Spin conditions in density-matrix bounds: BC, (7e, 8o)

The bond length is set to 1.48 Å. H is the Coulomb Hamiltonian of 7 electrons in the 8 natural orbitals of a CASSCF/def2-SVP solution, averaged equally over ⁴A₂ and ²B₁, with 2 inner orbitals (2 a₁) kept full. This finite model is defined by its integrals in double precision, and its lower bounds say nothing about the continuum.

Orbitals (C2v labels; main atomic weights):
1 (a₁): σ; C 2s 49%, B 2s 24%
2 (a₁): mixed σ; C 2p 35%, B 2s 31%, C 2s 24%
3 (b₂): π; C 2p 59%, B 2p 41%
4 (b₁): π; C 2p 67%, B 2p 33%
5 (a₁): mixed σ; B 2p 38%, C 2p 31%, B 2s 24%
6 (b₂): π*; B 2p 59%, C 2p 41%
7 (b₁): π*; B 2p 66%, C 2p 33%
8 (a₁): σ*; B 2p 35%, C 2p 24%, B 2s 20%

The determinant Φ with occupations |22111000⟩ and unpaired spins up lies at −62.2382 hartree. E is H's lowest quartet eigenvalue, in millihartree (mEh) from there, and −E will be called the correlation energy. How much does each way of imposing the spin tighten the lower bound, and can the bounds order the quartet and the doublet of this H?

Energy bounds are rounded outwards (lower ones down, upper ones up). The gaps and percentages that follow come from the printed numbers.

⟨H⟩ is linear in the one- and two-electron density matrices (the moments), so its minimum under conditions that every state obeys is a lower bound, here certified in interval arithmetic. The minimizing moments are called the optimum. With annihilators a, occupations n = a†a and their total N, ⟨B†B⟩ ≥ 0 for any linear combination B of monomials aa (D), a†a† (Q) or a†a (G). For aaa (T1) or a†aa (T2), the three-electron terms cancel in ⟨B†B + BB†⟩ ≥ 0. T2′ is ⟨B†B + CC†⟩ ≥ 0, where C is of type a†aa and B adds single annihilators to it.

Full CI (352 ⁴A₂ functions) gives a state Ψ with the leading weights |22111000⟩ 0.879, |21012100⟩ 0.024, |21102010⟩ 0.024, |21112000⟩ 0.0085, |20111200⟩ 0.0062, |21210100⟩ 0.0060 and occupations 1.974, 1.884, 0.973, 0.973, 1.045, 0.066, 0.064, 0.021. Ψ proves E ≤ −100.383 and is numerically exact, so a lower bound's gap to that is its own slack. The lowest doublet (²B₁, led by |22210000⟩ 0.692, |20212000⟩ 0.122) is at most −89.678, the lowest sextet (⁶B₁, led by |21111100⟩ 0.963, |21101110⟩ 0.0092) is at most 45.2 and the lowest octet (⁸A₁, led by |11111110⟩ 0.985, |11110111⟩ 0.0098) is at most 449.8.

With only ⟨X(N − 7)⟩ = 0, for X = 1 or a†a, every spin is admitted. ⟨X(S_z − 3/2)⟩ = 0 admits every S ≥ 3/2. ⟨S²⟩ = 15/4 on spin-averaged moments admits mixtures, such as 5/8 doublet and 3/8 sextet (5/8×3/4 + 3/8×35/4 = 15/4). Those trial states give 5/8×(−89.678) + 3/8×45.2 ≈ −39.1, which is above E, so this mixture does no harm. One can also fix ⟨S²⟩ together with any S_z of the quartet. In the top component, S_z = 3/2, which is Ψ's and has 5 ↑ and 2 ↓ electrons, ⟨S₋S₊⟩ = 15/4 − 3/2×5/2 = 0, so ⟨XS₊⟩ = 0 as well.

Lower bounds on E, with gaps over the correlation energy:
imposed | moments | DQG | DQG+T1 | DQG+T1+T2′ | seconds | ⟨S²⟩ at DQG
no spin | 352 | −166.9 (66%) | −149.1 (49%) | −110.65 (10%) | 0.09/0.3/1.6 | 2.74
S², averaged | 352 | −160.7 (60%) | −136.8 (36%) | −109.86 (9.4%) | 0.08/0.2/1.4 | 3.75
S_z = 3/2 alone | 876 | −115.95 (16%) | −107.99 (7.6%) | −101.302 (0.92%) | 0.7/2.4/13 | 3.86
S², S_z = 1/2 | 876 | −156.5 (56%) | −132.3 (32%) | −108.18 (7.8%) | 0.7/0.9/9.0 | 3.75
S², S_z = 3/2, S₊ | 876 | −115.33 (15%) | −107.70 (7.3%) | −101.088 (0.70%) | 0.6/1.1/8.9 | 3.75

The top component closes 75% of the averaged DQG gap.

With S_z = 3/2 alone, the DQG optimum breaks ⟨XS₊⟩ = 0 for X = a†₄↓a₄↑.
term of XS₊ | Ψ | that optimum
a†₁↑a†₄↓a₄↑a₁↓ | 0.000 | −0.001
a†₂↑a†₄↓a₄↑a₂↓ | 0.000 | 0.005
a†₃↑a†₄↓a₄↑a₃↓ | 0.001 | 0.008
n₄↓ − n₄↑n₄↓ | 0.001 | 0.013
a†₄↓a†₅↑a₅↓a₄↑ | −0.001 | 0.003
a†₄↓a†₆↑a₆↓a₄↑ | 0.000 | 0.001
a†₄↓a†₇↑a₇↓a₄↑ | 0.000 | −0.001
a†₄↓a†₈↑a₈↓a₄↑ | 0.001 | 0.002
sum | 0.002 (0 before rounding) | 0.030

Even in the top component, the DQG optimum violates T1, for example on orbitals 1 [σ], 3, 4 [π] and 6, 7 [π*]. Take B₁ = a₄↑a₃↑a₁↓ and B₂ = a₇↑a₆↑a₁↓ (braces are anticommutators).
rounded mean of | Ψ | DQG
{B₁†, B₁} = n₁↓n₃↑n₄↑ + (1−n₁↓)(1−n₃↑)(1−n₄↑) = 1 − n₁↓ − n₃↑ − n₄↑ + n₁↓n₃↑ + n₁↓n₄↑ + n₃↑n₄↑ | 0.918 | 0.907
{B₂†, B₂} = n₁↓n₆↑n₇↑ + (1−n₁↓)(1−n₆↑)(1−n₇↑) | 0.013 | −0.003
{B₁†, B₂} = [n₁↓ + (1−n₁↓)]a†₃↑a†₄↑a₇↑a₆↑ = a†₃↑a†₄↑a₇↑a₆↑ | 0.075 | 0.084
The last column's −0.003 for B₂ is already impossible, and the cross term makes it worse. For B = B₁ − 7B₂, ⟨B†B + BB†⟩ = 0.907 − 49×0.003 − 14×0.084 = −0.416, against 0.505 in Ψ. Alone, this 2×2 block gives E ≥ −115.07, closing 1.7% of the gap.

There too, the DQG optimum violates T2, for example on orbitals 1 [σ], 2 [mixed σ], 4 [π], 5 [mixed σ] and 7 [π*]. Take B₁ = a†₁↓a₇↓a₄↑ and B₂ = a†₁↓a₅↓a₂↑.
rounded mean of | Ψ | DQG
{B₁†, B₁} = (1−n₁↓)n₄↑n₇↓ + n₁↓(1−n₄↑)(1−n₇↓) = n₁↓ − n₁↓n₄↑ − n₁↓n₇↓ + n₄↑n₇↓ | 0.0378 | 0.0352
{B₂†, B₂} = (1−n₁↓)n₂↑n₅↓ + n₁↓(1−n₂↑)(1−n₅↓) | 0.0151 | −0.0003
{B₁†, B₂} = [(1−n₁↓) + n₁↓]a†₄↑a†₇↓a₅↓a₂↑ = a†₄↑a†₇↓a₅↓a₂↑ | 0.0126 | 0.0129
The last column's −0.0003 for B₂ is already impossible, and the cross term makes it worse. For B = B₁ − 2B₂, ⟨B†B + BB†⟩ = 0.0352 − 4×0.0003 − 4×0.0129 = −0.0176, against 0.0478 in Ψ. Alone, this 2×2 block gives E ≥ −115.20, closing 0.9% of the gap.

With averaged moments, the DQG optimum violates T1, for example on orbitals 3 [π] and 6 [π*]. For B = a₆↑a₃↓a₃↑, {B†, B} = n₃↑n₃↓n₆↑ + (1−n₃↑)(1−n₃↓)(1−n₆↑) = 1 − n₃↑ − n₃↓ − n₆↑ + n₃↑n₃↓ + n₃↑n₆↑ + n₃↓n₆↑ has the mean 0.025 in the averaged Ψ, but −0.022 in that optimum.

The doublet is bounded with averaged moments and ⟨S²⟩ = 3/4. With the top component's bounds and the two trial energies, that encloses its height above the quartet.
conditions | doublet ≥ | at least | at most
DQG | −151.9 | −151.9 − (−100.383) = −51.517 | −89.678 − (−115.33) = 25.652
DQG+T1 | −137.3 | −137.3 − (−100.383) = −36.917 | −89.678 − (−107.70) = 18.022
DQG+T1+T2′ | −99.69 | −99.69 − (−100.383) = 0.693 | −89.678 − (−101.088) = 11.410
DQG+T1+T2′ proves that the quartet is the lower of the two in these orbitals.